Rydberg blockade on a 29-site patch of the kagome lattice, at detuning Δ = 2

29 atoms sit on a triangular grid of spacing 1 (dots are empty):
   .   1   .   .   .   .
 .   2   3   4   .   .
   5   .   6   .   7   .
 8   9  10  11  12  13
   .  14   .  15   .  16
17  18  19  20  21  22
  23   .  24   .  25   .
 .  26  27  28   .   .
   .  29   .   .   .   .
A radius of 2.3 blockades 136 pairs. No such pair may be doubly excited. In units of half the Rabi frequency, H = −Σ σˣᵢ − Δk on the allowed configurations, where k counts excited atoms and Δ = 2. Bound the lowest energy E₀.

Bounds, including those on Hψ/ψ, ⟨k⟩ and the cliques' levels, are rounded outwards (lower ones down, upper ones up). Widths come from the printed bounds.

Keeping the blockade only inside the cliques {1,3,4,6}, {2,5,8,9,10}, {7,11,12,13}, {14,17,18,19,23}, {15,20,21,22,25}, {16}, {24,26,27,28,29} enlarges the space, which can only lower the energy. Each clique is then a superatom whose drive grows as √size, with lowest level −(2 + √(4 + 4×5))/2 > −3.45, −(2 + √(4 + 4×4))/2 > −3.237 and −(2 + √(4 + 4×1))/2 > −2.415, so E₀ ≥ −4×3.45 − 2×3.237 − 2.415 = −22.689.

Off-diagonal elements are ≤ 0, so E₀ ≥ min Hψ/ψ for any ψ > 0 (Barta). The N(k) configurations with k excitations leave at most F(k) atoms free to be excited. Take ψ = 0.7ᵏ. Then Hψ/ψ (last column) is lowest for an excited set that leaves the most free:
k | N | such a set | its free atoms | F | −k/0.7 − 2k − 0.7F ≥
0 | 1 | {} | {1…29} | 29 | −20.3
1 | 29 | {1} | {7…29} | 23 | −19.53
2 | 270 | {1,7} | {8,9,10,14,17…29} | 17 | −18.76
3 | 984 | {1,7,22} | {8,9,10,14,17,18,19,23,24,26,27,28,29} | 13 | −19.39
4 | 1329 | {1,7,8,22} | {19,23,24,26,27,28,29} | 7 | −18.62
5 | 535 | {1,7,10,17,22} | {24,27,28,29} | 4 | −19.95
6 | 32 | {1,7,8,19,22,29} | {} | 0 | −20.58
So this ψ gives E₀ ≥ −20.58. From above, ψ = 0.8ᵏ weights the rows by N×0.64ᵏ ≈ 1, 18.6, 111, 258, 223, 57.4, 2.20. The unrounded weights give ⟨k⟩ ≥ 3.288, so E₀ ≤ −(2 + 2/0.8)⟨k⟩ ≤ −14.79.

Now let ψ be any function of k. Barta gives E₀ ≥ −19.36 if every ratio r(k) = ψ(k+1)/ψ(k) has F(k)r(k) ≤ 19.36 − 2k − k/r(k−1). Rounding each down:
  r(0) = 19.36/29 → 0.6675
  r(1) = (19.36 − 2 − 1/0.6675)/23 → 0.6896
  r(2) = (19.36 − 4 − 2/0.6896)/17 → 0.7329
  r(3) = (19.36 − 6 − 3/0.7329)/13 → 0.7128
  r(4) = (19.36 − 8 − 4/0.7128)/7 → 0.8211
  r(5) = (19.36 − 10 − 5/0.8211)/4 → 0.8176
and finally 19.36 − 12 − 6/0.8176 ≈ 0.021 ≥ 0. This is a tridiagonal eigenproblem with squared off-diagonals (k+1)F(k) = 29, 46, 51, 52, 35, 24. Rayleigh's upper bound replaces F(k) by its mean (k+1)N(k+1)/N(k), giving 29, 2²×270/29 ≈ 37.2, 3²×984/270 ≈ 32.8, 4²×1329/984 ≈ 21.6, 5²×535/1329 ≈ 10.1, 6²×32/535 ≈ 2.15.

Barta's and Rayleigh's bounds, each optimized separately, with parameters counted after symmetry and widths relative to the 4.0124 that driving provably gains below −12:
  ψ(k), from the two tridiagonal eigenvalues (6 parameters): [−19.3569, −14.9836], 109%
  a factor per excited atom (16 parameters, 0.1 s): [−19.7707, −15.6567], 103%
  × a function of k (21 parameters): [−18.2427, −15.7191], 63%
  × a factor per free atom (37 parameters, 0.3 s): [−16.8536, −15.9453], 23%
  × pair factors at distance 2 in the blockade graph (117 parameters, 5 s): [−16.3301, −15.9893], 8.5%
  eigenvector (all 3180 configurations): [−16.0125, −16.0124]

Elsewhere ψ(k) gives [−5.64, −5.08] at Δ = −4, [−12.36, −9.84] at Δ = 0 and [−121.19, −120.10] at Δ = 20. For large Δ the ends approach −6Δ − 24/Δ and −6Δ − 2.15/Δ.